Pairing of 17 active protons in the orbits above ¹³²Sn: quasi-spin bounds

Above a frozen core, the model keeps four levels (g7/2, d5/2, d3/2, h11/2) at ε = 0, 1, 2.4, 2.8 MeV, with room for 4, 3, 2, 6 time-reversed pairs. Of the 17 protons, one in d5/2 stays unpaired (seniority 1), and its fixed energy 1 is left out. With p_j pairs in level j, and S₊ = Σ S_j₊ creating a pair in any state,
H = 2 p₂ + 4.8 p₃ + 5.6 p₄ − G S₊S₋, G = 0.3 MeV.
Bound the lowest energy E in this sector.

Bounds are rounded outwards (lower ones down, upper ones up), and the terms that go into them to the safe side. Gaps come from the printed numbers, unless stated otherwise.

Blocking leaves Ω = 4, 2, 2, 6 places for 8 pairs. The levels are quasi-spins 2, 1, 1, 3, with S_j₊S_j₋ = p_j(Ω_j − p_j + 1). The Fermi sea p = (4, 2, 2, 0) gives E ≤ 13.6 − 0.3·(4·1 + 2·1 + 2·1) = 11.2. The total quasi-spin is ≤ 7, so its Casimir gives S₊S₋ ≤ 8·7 = 56 and E ≥ 13.6 − 0.3·56 = −3.2. The state φ that attains 56 fills each level to 4/7, and has energy (4/7)·47.2 − 16.8 ≤ 10.18.

Schur complement. The state φ draws 8 of 14 places without replacement, so its energy variance is (8·6/13)·[242.24/14 − (47.2/14)²] ≤ 21.919. Orthogonal to φ the quasi-spin is ≤ 6, so S₊S₋ ≤ 7·6 and H ≥ 13.6 − 0.3·42 = 1. With φ's energy rounded down, the lower root of (10.171 − E)(1 − E) = 21.919 gives E ≥ −0.97.

Pair vibrations (RPA). Close the lowest two levels, with six pairs and energy 4. Let b = S_j₋/√Ω_j above and S_j₊/√Ω_j below. Then b†b is at most the number of excitations and [b, b†] ≤ 1, so Bogoliubov's sum of squares for true bosons, if stable, still bounds H from below. Give the bosons the coupling 0.13, and bound the other 0.17 of G by the Casimir. The modes solve
4/z + 2/(z − 2) + 2/(4.8 − z) + 6/(5.6 − z) = 1/0.13.
At z = 3.861 the left side is at most 1.0361 + 1.0747 + 2.1300 + 3.4503 < 1/0.13, so this chemical potential is stable, and the roots below that are ≤ 0.541 and 2.619. Their shifts from the closed levels give the zero-point energy, and the two extra pairs count at the chemical potential, so E ≥ 4 + 2·3.861 − (0.541 − 0) − (2.619 − 2) − 0.17·56 ≥ 1.04.

Barta. No off-diagonal element of H is positive, so E is at least the least local energy Hψ/ψ of any ψ > 0. With the amplitude Π x_j^p_j on each placement of the 8 pairs, Hψ/ψ = Σ 2ε_j p_j − G[8 + (Σ p_j/x_j)(Σ (Ω_j − p_j) x_j)]. For x = 1, 0.89, 0.47, 0.36, the five lowest of the 41 fillings p and the highest are
(4, 2, 0, 2): 15.2 − 0.3·(8 + 11.803·2.38) ≥ 4.37
(4, 2, 2, 0): 13.6 − 0.3·(8 + 10.503·2.16) ≥ 4.39
(4, 2, 1, 1): 14.4 − 0.3·(8 + 11.153·2.27) ≥ 4.40
(4, 0, 0, 4): 22.4 − 0.3·(8 + 15.112·3.44) ≥ 4.40
(0, 0, 2, 6): 43.2 − 0.3·(8 + 20.922·5.78) ≥ 4.52
(0, 2, 2, 4): 36 − 0.3·(8 + 17.614·4.72) ≥ 8.65
So E ≥ 4.37.

Two-level pieces. Write H as a sum of three pieces, each with one step of the spectrum and a share of G, so that E is at least the sum of their minima. With q pairs above level k, a piece is tridiagonal in q, for two quasi-spins that Perron–Frobenius makes maximal.
k | piece | quasi-spins | q | lowest ≥
1 | 2 q − 0.075 S₊S₋ | 2, 5 | 4 to 8 | 5.227
2 | 2.8 q − 0.168 S₊S₋ | 3, 4 | 2 to 8 | 0.571
3 | 0.8 q − 0.057 S₊S₋ | 4, 3 | 0 to 6 | −1.193
Piece 1 has diagonal (5.6, 7.3, 9.3, 11.6, 14.2) and off-diagonal −0.075·(√120, √180, √168, √96). Shifted by −5.227, its pivots are 0.373, 0.263, 0.228, 2.23, 8.7 > 0.
Piece 2 has diagonal (2.24, 3.696, 5.824, 8.624, 12.096, 16.24, 21.056) and off-diagonal −0.168·(√108, √200, √240, √216, √140, √48). Shifted by −0.571, its pivots are 1.67, 1.30, 0.906, 0.579, 0.995, 11.7, 20 > 0.
Piece 3 has diagonal (−0.456, −0.34, 0.004, 0.576, 1.376, 2.404, 3.66) and off-diagonal −0.057·(√48, √140, √216, √240, √200, √108). Shifted by 1.193, its pivots are 0.737, 0.641, 0.488, 0.330, 0.209, 0.488, 4.1 > 0.
Summing all three, E ≥ 4.60.

The projected BCS state (S₁₊ + 0.69 S₂₊ + 0.33 S₃₊ + 0.26 S₄₊)⁸|blocked⟩/8! has a squared norm of about 0.103, the t⁸ coefficient of (1 + t)⁴ (1 + 0.4761 t)² (1 + 0.1089 t)² (1 + 0.0676 t)⁶. It has ⟨p⟩ ≈ 3.59, 1.60, 0.888, 1.92 and, from unrounded values, Σ 2ε_j⟨p_j⟩ ≤ 18.2279 and ⟨S₊S₋⟩ ≥ 42.6123, so E ≤ 18.2279 − 0.3·42.6123 ≤ 5.445. Barta's least and greatest local energies Hψ/ψ for a converged ψ > 0 (41 components, 10 ms) give 5.433 ≤ E ≤ 5.434, with ⟨p⟩ ≈ 3.58, 1.60, 0.879, 1.94. That upper bound is a gain of 5.766 MeV on the sea, of which this projected state misses 0.19%.

The column G = 0.3 gives the gap from each lower bound above to 5.434, as a share of that gain. The other two use their own gains, and retuned, unrounded bounds.
method | G = 0.075 | G = 0.3 | G = 1.2 | time
Casimir | 1255% | 150% | 27% | <1 ms
Schur | 1453% | 111% | 4.4% | <1 ms
bosons | 114% | 76% | 17% | 80 ms
Barta | 104% | 18% | 1.4% | 20 ms
two-level pieces | 169% | 14% | 0.60% | 20 ms